Twelve spin-polarized electrons on Haldane's sphere at 2l = 16 with gate-screened repulsion in the n = 2 level

N = 12 spin-polarized electrons share the 17 orbitals of one Landau level on a sphere, a finite shell with l = 8. That is one flux quantum below the value 2l = (5/3) N − 3 of the Read–Rezayi ν = 3/5 state. With n_m the number of pairs of angular momentum 2l − m (m odd), and Haldane's pseudopotentials V_m as coefficients,
H = 0.3745 n₁ + 0.3423 n₃ + 0.2846 n₅ + 0.2153 n₇ + 0.1835 n₉ + 0.1655 n₁₁ + 0.1551 n₁₃ + 0.1499 n₁₅.
These are the rounded values for 1/r − 1/√(r² + 100) (in units of e²/εℓ) in the n = 2 Landau level, with r the chord in magnetic lengths ℓ and radius √6. There is no neutralizing background. Bound the ground-state energy E.

Bounds are rounded outwards (lower ones down, upper ones up), and the certificate's constant down. Gaps come from the printed numbers, and the shares of the excess are rounded to sum to 100%.

The 8 numbers n_m ≥ 0 sum to 66. Spread evenly over the pair states they give 18.245, the mean energy of all 6,188 states. The occupations 11000111111111100 of the L_z orbitals give E ≤ 18.002. An unrestricted determinant (90 ms) gives E ≤ 17.974. The best vector in 252 occupation states (40 ms) gives E ≤ 17.920. Gaps to the best upper bound are given as shares of the 0.325 gained below that mean.

Minimizing ⟨H⟩ over mean n_m, under conditions that every state obeys, bounds E from below. The rank-k density multipole has the square G_k = 12 + 2 Σ R_k(m) n_m ≥ 0, where the 6j symbol in R_k(m) = 17(−1)^m{8 8 16−m; 8 8 k} makes it a polynomial in x = (16 − m)(17 − m)/144 − 1: R₁ = x, R₂ = (144 x² + x − 48)/95. The five holes form h_m = n_m − (7/17) w_m ≥ 0 pairs in a channel of w_m states, so n₁ ≥ 217/17, n₃ ≥ 189/17, n₅ ≥ 161/17 and so on.
With G₁ alone, the minimum 17.075 has n₁ = 18 and n₇ = 48, where R₁ ≈ 0.667, −0.375 and G₁ = 0. Dually, with rounded multipliers, every V_m ≥ 0.2726 + 0.1528 R₁, and Σ R_k n_m ≥ −6, so E ≥ 66·0.2726 − 6·0.1528 ≥ 17.074.
With G₁ and G₂ alone, the minimum 17.122 has n₁ ≈ 20.50, n₇ ≈ 34.45 and n₉ ≈ 11.05, where R₂ ≈ 0.175, −0.296, 0.054 and G₁ = G₂ = 0. Dually, again with rounded multipliers, every V_m ≥ 0.2737 + 0.1486 R₁ + 0.0094 R₂, so E ≥ 66·0.2737 − 6·0.1580 ≥ 17.116.
With G₁, …, G₄ alone, the minimum 17.250 has n₁ ≈ 21.67, n₇ ≈ 38.07 and n₁₅ ≈ 6.26, where R₄ ≈ −0.456, −0.039, 0.861 and G₁ = G₄ = 0.
With G₁, …, G₅ alone, the minimum 17.734 has n₁ ≈ 12.82, n₃ ≈ 16.19, n₇ ≈ 26.32, n₁₁ ≈ 6.58 and n₁₃ ≈ 4.08, where R₅ ≈ −0.456, 0.371, −0.336, 0.431, −0.039 and G₁ = G₂ = G₄ = G₅ = 0.
Each row gives the bound, and the multipole that its minimum violates most, both from unrounded n_m.
conditions | E ≥ | gap | worst multipole | time
G_k, k ≤ 1 | 17.075 | 260% | G₅ = −37 | <1 ms
G_k, k ≤ 2 | 17.122 | 246% | G₅ = −27 | <1 ms
G_k, k ≤ 3 | 17.122 | 246% | G₅ = −27 | <1 ms
G_k, k ≤ 4 | 17.250 | 206% | G₅ = −43 | <1 ms
G_k, k ≤ 5 | 17.734 | 57% | G₈ = −19 | <1 ms
G_k, k ≤ 6 | 17.734 | 57% | G₈ = −19 | 1 ms
G_k, k ≤ 8 | 17.767 | 47% | G₁₂ = −9.8 | 1 ms
G_k, k ≤ 10 | 17.779 | 43% | G₁₂ = −5.3 | 2 ms
G_k, k ≤ 12 | 17.793 | 39% | G₁₃ = −0.71 | 2 ms
G_k, k ≤ 16 | 17.794 | 39% | all ≥ 0 | 3 ms
all G_k, holes | 17.834 | 26% | all ≥ 0 | 3 ms
Onsager's choice, subtracting the potential's own multipole expansion, gives 17.127 (gap 244%).

A rounded certificate for the full linear program subtracts
0.07696 G₁ + 0.00469 G₅ + 0.02205 h₃ + 0.02221 h₅ + 0.00715 h₁₁ + 0.0204 h₁₃ + 0.03293 h₁₅
from H, leaving the constant −0.39246 and pair energies ≥ 0.27615. So E ≥ 66·0.27615 − 0.39246 ≥ 17.833. The best trial state's excess of 0.087 over that sits, by unrounded values, in h₁₃ (22%), h₅ (20%), h₃ (19%), G₅ (15%), h₁₁ (9%) and G₁ (7%), with the other 8% in smaller terms. The unrounded certificate, which isn't printed, proves the stronger 17.834.

For cubic O, O†O + OO† has no three-body part, so it constrains the n_m too. Its positivity for O = a†a†a† (T1: 19 blocks up to 3×3, 30 ms) leaves the bound as it is. Adding O = a†a†a (T2: 23 blocks up to 8×8, 80 ms) gives 17.872 (gap 15%). In all, 17.872 ≤ E ≤ 17.920, with the lower bound from the run with T2, whose own certificate isn't printed.

The mean n_m at each optimum, and the structure factor from all the unrounded n_m (uncertified):
m | x | spread evenly | linear program | + T1, T2 | best trial
1 | 0.67 | 15.04 | 14.46 | 14.46 | 14.69
3 | 0.26 | 13.10 | 11.12 | 11.40 | 11.86
5 | −0.08 | 11.16 | 9.47 | 10.04 | 10.26
7 | −0.38 | 9.22 | 13.94 | 12.79 | 10.65
9 | −0.61 | 7.28 | 8.36 | 7.19 | 7.77
11 | −0.79 | 5.34 | 4.53 | 6.01 | 5.56
13 | −0.92 | 3.40 | 2.88 | 2.88 | 3.79
15 | −0.99 | 1.46 | 1.24 | 1.24 | 1.42
G_k/12 for k = 1, …, 12, linear program: 0, 0.18, 0.92, 0.09, 0, 0.63, 0.43, 0.15, 0.39, 0.61, 0.53, 0.23.
+ T1, T2: 0.00, 0.27, 0.75, 0.16, 0.15, 0.43, 0.49, 0.22, 0.28, 0.66, 0.44, 0.15.
Best trial: 0.01, 0.45, 0.49, 0.22, 0.23, 0.38, 0.40, 0.26, 0.38, 0.43, 0.41, 0.31.

Adding ⟨H⟩ ≤ 17.92 and extremizing each quantity proves that every ground state has 13.18 ≤ ⟨n₁⟩ ≤ 16.15, 11.11 ≤ ⟨n₃⟩ ≤ 13.59, 1.65 ≤ ⟨G₃⟩ ≤ 9.69 and G₁ ≤ 0.619. As L(L + 1) = 72 G₁, its angular momentum is L ≤ 6, out of a possible 30.